Three-index conditions on a few orbitals: the propadienylidene radical anion (H₂CCC⁻) with C–H at 1.9 Å, (9e, 9o)

The model geometry is planar C2v, with these bond lengths in Å: C1–C2 1.37; C2–C3 1.28; C1–H1, C1–H2 1.10. Angles: C1–C2–C3 180°, H1–C1–C2 122°. From there C1–H1 and C1–H2 are set to 1.9 Å, the pieces moving rigidly. H is the Coulomb Hamiltonian of 9 electrons in the 9 natural orbitals of a ²B₁ CASSCF/cc-pVDZ solution, with 6 inner orbitals (5 a₁, 1 b₂) kept full. This finite model is defined by its integrals in double precision, and its lower bounds say nothing about the continuum.

Orbitals (C2v labels; main atomic weights):
1 (a₁): σ(C1–C2); C1 2s 34%, C2 2p 34%, C1 2p 17%
2 (b₁): π(C–C); C2 2p 49%, C1 2p 33%
3 (a₁): σ(C–H); H 1s 38%, C1 2p 33%
4 (b₂): σ(C–H); H 1s 70%, C1 2p 27%
5 (b₁): nonbonding π; C1 2p 49%, C3 2p 47%
6 (a₁): σ*(C–H); H 1s 62%, C1 2s 20%
7 (b₂): σ*(C–H); C1 2p 61%, H 1s 30%
8 (b₁): π*(C–C); C2 2p 47%, C3 2p 31%
9 (a₁): σ*(C1–C2); C2 2s 31%, C1 2p 30%, C2 2p 18%

The determinant Φ with occupations |222210000⟩ and unpaired spins up lies at −114.3575 hartree. E is H's lowest doublet eigenvalue, in millihartree (mEh) from there, and −E will be called the correlation energy. On which orbitals must T1 and T2′ be imposed to mend the DQG lower bound?

Energy bounds are rounded outwards (lower ones down, upper ones up). The gaps and percentages that follow come from the printed numbers.

⟨H⟩ is linear in the one- and two-electron density matrices (the moments), so its minimum under conditions that every state obeys is a lower bound, here certified in interval arithmetic. The minimizing moments are called the optimum. With annihilators a, occupations n = a†a and their total N, ⟨B†B⟩ ≥ 0 for any linear combination B of monomials aa (D), a†a† (Q) or a†a (G). For aaa (T1) or a†aa (T2), the three-electron terms cancel in ⟨B†B + BB†⟩ ≥ 0. T2′ is ⟨B†B + CC†⟩ ≥ 0, where C is of type a†aa and B adds single annihilators to it. With S_z = S = 1/2, the sum rules are ⟨X(N↑ − 5)⟩ = ⟨X(N↓ − 4)⟩ = ⟨XS₊⟩ = 0 for X = 1 or a†a.

Full CI (2,252 ²B₁ functions) gives a state Ψ with the leading weights |222210000⟩ 0.777, |222012000⟩ 0.056, |221111100⟩ 0.051, |212210010⟩ 0.027, |220212000⟩ 0.018, |221211000⟩ 0.010 and occupations 1.982, 1.933, 1.870, 1.791, 1.002, 0.243, 0.097, 0.065, 0.018. Another doublet lies only about 62 mEh higher, so an optimum may resemble a mixture of states more than Ψ. Ψ proves E ≤ −169.621 and is numerically exact, so a lower bound's gap to that is its own slack. DQG gives E ≥ −202.2 in 2.1 s, a gap of 32.579 mEh, or 19% of the correlation energy.

Restricted to k orbitals, T1 and T2′ are matrices with one row for each operator, or C(2k,3) + 2k C(2k,2) + 2k rows. The DQG optimum, with (uncertified) occupations 1.971, 1.900, 1.866, 1.768, 0.946, 0.338, 0.110, 0.073, 0.028, violates them by over 10⁻⁵ on 8 of the 36 pairs, 73 of the 84 triples and 126 of the 126 quadruples of orbitals. An eigenvalue is the least value of a condition's mean square over B with coefficients of norm 1. Each line below adds the conditions on one of the most violated sets to DQG, or on all sets of a size at once, as separate matrices.
orbitals | rows | lowest eigenvalue | E ≥ | DQG gap closed
{6,7} | 32 | −0.014 | −202.0 | 0.6%
{2,5} | 32 | −0.0093 | −202.0 | 0.6%
{3,4,6} | 116 | −0.020 | −201.5 | 2.1%
{2,5,6} | 116 | −0.018 | −201.9 | 0.9%
{3,6,7} | 116 | −0.018 | −201.6 | 1.8%
{2,3,5,6} | 288 | −0.023 | −201.6 | 1.8%
{3,4,6,7} | 288 | −0.022 | −198.5 | 11%
{3,4,6,9} | 288 | −0.021 | −201.4 | 2.5%
{3,4,6,8} | 288 | −0.021 | −201.4 | 2.5%
all pairs | 1152 | – | −201.8 | 1.2%

Now grow the best of those quadruples, 3, 4 [σ(C–H)] and 6, 7 [σ*(C–H)], by adding each time the orbital that exposes the lowest eigenvalue. The DQG optimum violates T1 on the set. For B = a₇↑a₆↑a₄↑ (braces are anticommutators), {B†, B} = n₄↑n₆↑n₇↑ + (1−n₄↑)(1−n₆↑)(1−n₇↑) = 1 − n₄↑ − n₆↑ − n₇↑ + n₄↑n₆↑ + n₄↑n₇↑ + n₆↑n₇↑ has the mean 0.001 in Ψ, but −0.014 in that optimum.
The DQG optimum violates T2′ on the set. For B = a†₇↑a₇↓a₆↓, {B†, B} = n₆↓(1−n₇↑)n₇↓ + (1−n₆↓)n₇↑(1−n₇↓) = n₇↑ − n₆↓n₇↑ + n₆↓n₇↓ − n₇↑n₇↓ has the mean 0.008 in Ψ, but −0.014 in that optimum. With 288 rows on {3,4,6,7} (2.0 s), E ≥ −198.5: 11% of the DQG gap is closed.

Adding orbital 1, 2, 5, 8 or 9 would expose an eigenvalue of −0.010, −0.0033, −0.0096, −0.0054 or −0.0082, so 1 [σ(C1–C2)] is next. The previous optimum violates T1 on the enlarged set. Take B₁ = a₃↓a₃↑a₁↑, B₂ = a₄↓a₄↑a₁↑ and B₃ = a₇↓a₇↑a₁↑.
rounded mean of | Ψ | optimum
{B₁†, B₁} = n₁↑n₃↑n₃↓ + (1−n₁↑)(1−n₃↑)(1−n₃↓) = 1 − n₁↑ − n₃↑ − n₃↓ + n₁↑n₃↑ + n₁↑n₃↓ + n₃↑n₃↓ | 0.8900 | 0.8932
{B₂†, B₂} = n₁↑n₄↑n₄↓ + (1−n₁↑)(1−n₄↑)(1−n₄↓) | 0.8571 | 0.8435
{B₃†, B₃} = n₁↑n₇↑n₇↓ + (1−n₁↑)(1−n₇↑)(1−n₇↓) | 0.0230 | 0.0129
{B₁†, B₂} = [n₁↑ + (1−n₁↑)]a†₃↑a†₃↓a₄↓a₄↑ = a†₃↑a†₃↓a₄↓a₄↑ | 0.0378 | 0.0372
{B₁†, B₃} = [n₁↑ + (1−n₁↑)]a†₃↑a†₃↓a₇↓a₇↑ = a†₃↑a†₃↓a₇↓a₇↑ | −0.0604 | −0.0632
{B₂†, B₃} = [n₁↑ + (1−n₁↑)]a†₄↑a†₄↓a₇↓a₇↑ = a†₄↑a†₄↓a₇↓a₇↑ | −0.0929 | −0.0921
For B = B₁ + 2B₂ + 16B₃, the last column gives ⟨B†B + BB†⟩ = 0.8932 + 4×0.8435 + 256×0.0129 + 4×0.0372 − 32×0.0632 − 64×0.0921 = −0.1984, against 2.4792 in Ψ.
The previous optimum violates T2′ on the enlarged set. Take B₁ = a†₇↓a₃↑a₁↓, B₂ = a†₆↓a₄↑a₁↓ and B₃ = a†₃↓a₇↑a₁↓.
rounded mean of | Ψ | optimum
{B₁†, B₁} = n₁↓n₃↑(1−n₇↓) + (1−n₁↓)(1−n₃↑)n₇↓ = n₇↓ + n₁↓n₃↑ − n₁↓n₇↓ − n₃↑n₇↓ | 0.9127 | 0.9185
{B₂†, B₂} = n₁↓n₄↑(1−n₆↓) + (1−n₁↓)(1−n₄↑)n₆↓ | 0.8528 | 0.8462
{B₃†, B₃} = n₁↓(1−n₃↓)n₇↑ + (1−n₁↓)n₃↓(1−n₇↑) | 0.0349 | 0.0261
{B₁†, B₂} = −[n₁↓ + (1−n₁↓)]a†₃↑a†₆↓a₇↓a₄↑ = −a†₃↑a†₆↓a₇↓a₄↑ | 0.0360 | 0.0398
{B₁†, B₃} = −[n₁↓ + (1−n₁↓)]a†₃↑a†₃↓a₇↓a₇↑ = −a†₃↑a†₃↓a₇↓a₇↑ | 0.0604 | 0.0632
{B₂†, B₃} = −[n₁↓ + (1−n₁↓)]a†₃↓a†₄↑a₇↑a₆↓ = −a†₃↓a†₄↑a₇↑a₆↓ | 0.1331 | 0.1442
For B = B₁ + 2B₂ − 12B₃, the last column gives ⟨B†B + BB†⟩ = 0.9185 + 4×0.8462 + 144×0.0261 + 4×0.0398 − 24×0.0632 − 48×0.1442 = −0.2175, against 1.6551 in Ψ. With 580 rows on {1,3,4,6,7} (3.0 s), E ≥ −196.1: 19% of the DQG gap is closed.

Adding orbital 2, 5, 8 or 9 would expose an eigenvalue of −0.010, −0.011, −0.0077 or −0.015, so 9 [σ*(C1–C2)] is next. The previous optimum violates T1 on the enlarged set. For B = a₉↑a₃↑a₁↑, {B†, B} = n₁↑n₃↑n₉↑ + (1−n₁↑)(1−n₃↑)(1−n₉↑) = 1 − n₁↑ − n₃↑ − n₉↑ + n₁↑n₃↑ + n₁↑n₉↑ + n₃↑n₉↑ has the mean 0.001 in Ψ, but −0.003 in that optimum.
The previous optimum violates T2′ on the enlarged set. For B = a†₆↓a₉↑a₁↑, {B†, B} = n₁↑(1−n₆↓)n₉↑ + (1−n₁↑)n₆↓(1−n₉↑) = n₆↓ − n₁↑n₆↓ + n₁↑n₉↑ − n₆↓n₉↑ has the mean 0.0025 in Ψ, but −0.0013 in that optimum. With 1,024 rows on {1,3,4,6,7,9} (4.7 s), E ≥ −190.7: 35% of the DQG gap is closed.

Adding orbital 2, 5 or 8 would expose an eigenvalue of −0.011, −0.011 or −0.0094, so 5 [nonbonding π] is next. With 1,652 rows on {1,3,4,5,6,7,9} (6.4 s), E ≥ −189.50: 39% of the DQG gap is closed.

Adding orbital 2 or 8 would expose an eigenvalue of −0.021 or −0.016, so 2 [π(C–C)] is next. With 2,496 rows on {1,2,3,4,5,6,7,9} (11 s), E ≥ −183.41: 58% of the DQG gap is closed.

Orbital 8 [π*(C–C)] comes last. With 3,588 rows on {1,2,3,4,5,6,7,8,9} (30 s), E ≥ −170.917: 96% of the DQG gap is closed, and 1.296 mEh (0.76% of the correlation energy) is left.

So 8 of the 9 orbitals, with 70% of the rows, bring 60% of what all 9 gain.